An interlayer exciton in a magnetic field

The carriers' planes are d = 1 apart, so v = 1/√(r² + 1). In excitonic units the relative motion in the continuum plane has H = −½∇² + V, with V = −v + 0.125r² for equal masses and zero pseudomomentum in a field B = 1. Enclose E, the second level with angular momentum m = 0.

Bounds are rounded outwards (lower ones down, upper ones up), and coefficients so as to lower each tangent and raise the parabola. Gaps and percentages come from the printed numbers.

Near 0, v ≈ 1 − 0.5r², and far out v ≈ 1/r − 0.5/r³. Since V ≥ −1/r, the Coulomb level with one node, n = 3/2, gives E ≥ −1²/(2·1.5²) = −2/9. V is convex in 1/r, so it lies above its tangent at r = 1.5, 0.673 − 1.42/r. Hence E ≥ 0.673 − 1.42²/(2·1.5²) ≥ 0.2249. V is concave in r², so it lies below the parabola −0.5663 + 0.1567r² that touches at r = 2.3. Its frequency is ω = √0.3134, so E ≤ −0.5663 + 3ω ≤ 1.1132.

Some values, each from the unrounded v:
r | r·v | V | tangent | parabola
0.06 | 0.0599 | −0.998 | −23.0 | −0.566
0.2 | 0.196 | −0.976 | −6.43 | −0.560
0.5 | 0.447 | −0.863 | −2.17 | −0.527
1 | 0.707 | −0.582 | −0.747 | −0.410
2 | 0.894 | 0.0528 | −0.0370 | 0.0605
3 | 0.949 | 0.809 | 0.200 | 0.844
5 | 0.981 | 2.93 | 0.389 | 3.35
10 | 0.995 | 12.4 | 0.531 | 15.1

Temple's E ≥ ⟨H⟩ − variance/(ρ − ⟨H⟩) needs a floor ρ under all but two levels of m = 0. The tangent at r = 2.1, with n = 5/2, gives 1.574 − 3.052²/(2·2.5²) ≥ 0.828, which is below E. Counting nodes in a staircase below V gives ρ = 2.05.

Lehmann's and Ritz's bounds from (1 + αr)exp(−αr), with a geometric sequence of α chosen afresh in each row. The moments (uncertified) are Ritz's, and the variance is that of the mixture with the highest Temple bound. Gaps are relative to the last ⟨v⟩.
functions | first α | ratio | ⟨r⟩ | ⟨v⟩ | variance | lower | upper | gap/⟨v⟩ | seconds, given the α
2 | 1.2 | 1.2 | 2.28 | 0.487 | 0.50 | 0.60 | 1.18 | 1.2 | 0.03
3 | 1.4 | 1.3 | 2.23 | 0.480 | 0.14 | 0.93 | 1.07 | 0.29 | 0.04
4 | 1 | 1.3 | 2.12 | 0.492 | 0.083 | 0.964 | 1.035 | 0.15 | 0.05
6 | 1 | 1.2 | 2.11 | 0.488 | 0.014 | 1.0073 | 1.0169 | 0.020 | 0.06
9 | 1 | 1.2 | 2.11 | 0.488 | 0.0013 | 1.01385 | 1.01462 | 0.0016 | 0.09
13 | 0.9 | 1.2 | 2.11 | 0.488 | 4.2e-5 | 1.014497 | 1.014532 | 7.2e-5 | 0.1
18 | 0.5 | 1.2 | 2.11 | 0.488 | 5.6e-6 | 1.0145243 | 1.0145290 | 9.6e-6 | 0.3

So 1.0145243 ≤ E ≤ 1.0145290. Half of the variance comes from r < 1.7 with two functions, and from r < 6.4 with 18. Relative to ⟨v⟩, the earlier lower bounds fall short of the best upper one by 253% (Coulomb) and 162% (tangent).

Varying B:
B | tangent | parabola | lower | upper
0.35 | −0.1081 | 0.2777 | 0.17541 | 0.17543
0.7 | 0.0572 | 0.7164 | 0.61341 | 0.61344
1 | 0.2249 | 1.1132 | 1.01452 | 1.01453
1.4 | 0.463 | 1.658 | 1.56624 | 1.56635
2.8 | 1.396 | 3.635 | 3.56281 | 3.56321